Two bosons and an impurity in a one-dimensional trap

Two identical bosons A of mass 3 and an atom B of mass 4 move on a continuous line, each in a harmonic trap with ħ = ω = 1. Pairs repel by gδ(x − x′), with g(AA) = 5 and g(AB) = 3. E is the lowest level of odd parity of the internal motion, without the centre of mass's ½.

Bounds are rounded outwards (lower ones down, upper ones up). Gaps come from the printed numbers.

In mass-scaled coordinates this is a plane oscillator, where a pair of reduced mass μ makes a δ line of strength γ = g√μ: 5√(3/2) = 6.1237 for AA and 3√(12/7) = 3.9279 for AB. Each ordering fills a wedge of angle φ, with cos²φ = (3/2) × (12/7)/3² = 2/7 (57.69°) for AAB and cos²φ = (12/7) × (12/7)/4² = 9/49 (64.62°) for ABA. Free levels are 2, 4, 4, 6, 6, 6, 8, 8, …, and hard cores on all three pairs give 1 + 180°/57.69° in AAB, so 2 ≤ E ≤ 4.121.

In the free state with (1, 0) quanta along and across AA, √π V = 6.1237 + 2 × 3.9279 × 2/7 ≈ 8.368, so first order estimates 2 + 8.368/√π = 6.721, beyond even the hard-core value.

Weinstein weakens each line by letting it act on only n Hermite modes. With G their free resolvent, each negative eigenvalue of 1/γ + G(ε) is a level lifted above ε. Take ε = 3.4 and the mode x exp(−x²/2), which leaves 1.9 for the motion across. On one line G = Γ(−0.7)/2Γ(−0.2) = 0.3671. Between lines whose directions differ by θ, √π G = Σⱼ C(2j, j) 4⁻ʲ cos²ʲ⁻¹θ (cos²θ − 2j sin²θ)/(2j + 2 − ε):
AA and AB, θ = 57.69°: √(2/7) × [−1/1.4 − (4/7)/0.6 − (27/98)/2.6 − (5/49)/4.6 − (95/2744)/6.6 + …], so the whole series gives G = −0.5434
AB and the other AB, θ = 180° − 64.62°: −√(9/49) × [−1/1.4 − (71/98)/0.6 − (4077/19208)/2.6 − 0.0497/4.6 − 0.0108/6.6 + …], so G = 0.4875.
On AA and the normalized sum of the AB modes (whose coupling to AA gains √2), 1/γ + G = [[0.1633 + 0.3671, −0.7685], [−0.7685, 0.2546 + 0.3671 + 0.4875]], with eigenvalues −0.0014 and 1.64. Of one free level under 3.4, none can stay, so E ≥ 3.4. At 3.45, [[0.590, −0.796], [−0.796, 1.189]] lifts zero of one, too few.

Rayleigh–Ritz with polynomials in each wedge's polar coordinates gives upper bounds. Gaps are relative to the shift from 2, about 1.60.
n | trial functions | lower | upper | gap | time
1 | hard cores | 3.40 | 4.13 | 46% | 70 ms
2 | 12 | 3.586 | 3.628 | 2.6% | 70 ms
4 | 40 | 3.59581 | 3.59662 | 0.051% | 90 ms
8 | 84 | 3.596514 | 3.596606 | 0.0058% | 0.13 s
16 | 180 | 3.596593 | 3.596606 | 0.00081% | 0.24 s
32 | 288 | 3.5966034 | 3.5966054 | 0.00013% | 0.55 s
So 3.5966034 ≤ E ≤ 3.5966054. Eight modes give 2.400 without AA (whose trial ⟨V⟩ is 0.253) and 2.829 without AB (whose trial ⟨V⟩ is 0.191).

The same methods enclose the other low levels of this symmetry.
level | free | bounds (lower at n = 8) | all cores hard
second | 4 | [5.51084, 5.51126] | 3 + 180°/57.69° ≈ 6.120 in AAB
third | 4 | [5.917671, 5.917677] | 1 + 360°/64.62° ≈ 6.571 in ABA
fourth | 6 | [6.764150, 6.764152] | 1 + 360°/57.69° ≈ 7.240 in AAB
fifth | 6 | [7.4414, 7.4427] | 5 + 180°/57.69° ≈ 8.120 in AAB
sixth | 6 | [7.855892, 7.855921] | 3 + 360°/64.62° ≈ 8.571 in ABA

Scaling all couplings:
g(AA), g(AB) | lower at n = 16 | upper
0.5, 0.3 | 2.4055834 | 2.4055841
2.5, 1.5 | 3.2321867 | 3.2321962
10, 6 | 3.840184 | 3.840197
50, 30 | 4.0621771 | 4.0621846